Certified correlations of a spin-½ Heisenberg strip with two sites and five squares per cell

Each cell n ∈ ℤ has spins aₙ and bₙ of length ½ (ħ = 1), and

H = Σₙ [aₙ·bₙ + aₙ·aₙ₊₁ + bₙ·bₙ₊₁ + bₙ·aₙ₊₂].

Bound the mean of O = aₙ·bₙ₊₃, averaged over n, in every ground state, and then other correlations.

Bounds are rounded outwards (lower ones down, upper ones up). Widths come from the printed bounds.

The spectrum of O runs from −0.75 to 0.25. A matrix-product state of bond dimension χ = 48 has energy at most U = −1.4014 per cell. A ground state of H is a trial state for H + tΣₙO, so if that operator's energy is at least L(t), then t⟨O⟩ ≥ L(t) − U.

For t = 0.5, that operator is the sum of the translates of

K = 0.28 a₁·b₁ + 0.22 a₂·b₂ + 0.22 a₃·b₃ + 0.28 a₄·b₄ + 0.22 a₁·a₂ + 0.38 a₂·a₃ + 0.4 a₃·a₄ + 0.4 b₁·b₂ + 0.38 b₂·b₃ + 0.22 b₃·b₄ + 0.5 b₁·a₃ + 0.5 b₂·a₄ + 0.5 a₁·b₄.

The lowest sectors of K begin at −1.55405 for total spin 0, −1.553 for 1 and −0.893 for 2. So ⟨O⟩ ≥ (−1.555 + 1.4014)/0.5 ≥ −0.308.

Averaged over translations, any state's density matrix on the consecutive sites b₁, a₂, b₂, a₃, b₃, a₄, b₄, a₅, b₅, a₆ (written b₁…a₆) has equal marginals on its first and last eight spins. Minimizing the energy over all such matrices, at round values of t picked with hindsight from the optimization below, gives:

t | L(t) | ⟨O⟩
−10 | −3.867 | ≤ 0.247
−5 | −2.630 | ≤ 0.246
−2 | −1.899 | ≤ 0.249
0.1 | −1.4148 | ≥ −0.134
0.2 | −1.3936 | ≥ 0.039
0.5 | −1.514 | ≥ −0.226

With t optimized for each side, and shown rounded, the interval closes as follows. Each row rests on separate certificates, which are not printed. At infinite t, H drops out, which leaves a bound on O alone, such as an end of its spectrum. Any |t| of 100 or more is also shown as infinite. Widths are fractions of the operator's spectral range.

best cluster tried of each length, by L(0) | L(0) | best t (lower, upper) | ⟨O⟩ | width | time
a₁…b₄ | −1.50001 | 0.271, −∞ | −0.114 to 0.25 | 36% | 0.2 s
a₁…a₅ | −1.445 | 0.234, −∞ | 0.022 to 0.25 | 23% | 0.3 s
b₁…a₆ | −1.437 | 0.2149, −4.5 | 0.047 to 0.246 | 20% | 1 s

Without any U, b₁…a₆ allows −0.75 to 0.25; with U = −0.99999 (χ = 1), −0.713 to 0.25; with U = −1.199 (χ = 2), −0.591 to 0.25; with U = −1.372 (χ = 4), −0.087 to 0.25.

The same method bounds other means. The last two columns, from the density matrix that gives L(0) and from the trial state, are uncertified.

operator | spectral range | proved on b₁…a₆ | width | at L(0) | trial state
aₙ·bₙ | 1 | −0.472 to −0.246 | 23% | −0.359 | −0.350
bₙ·aₙ₊₁ | 1 | 0.225 to 0.25 | 2.5% | 0.250 | 0.250
aₙ·bₙ₊₁ | 1 | 0.151 to 0.246 | 9.5% | 0.216 | 0.188
aₙ·bₙ₊₂ | 1 | −0.310 to −0.089 | 22% | −0.215 | −0.144
aₙ·bₙ₊₃ | 1 | 0.047 to 0.246 | 20% | 0.216 | 0.104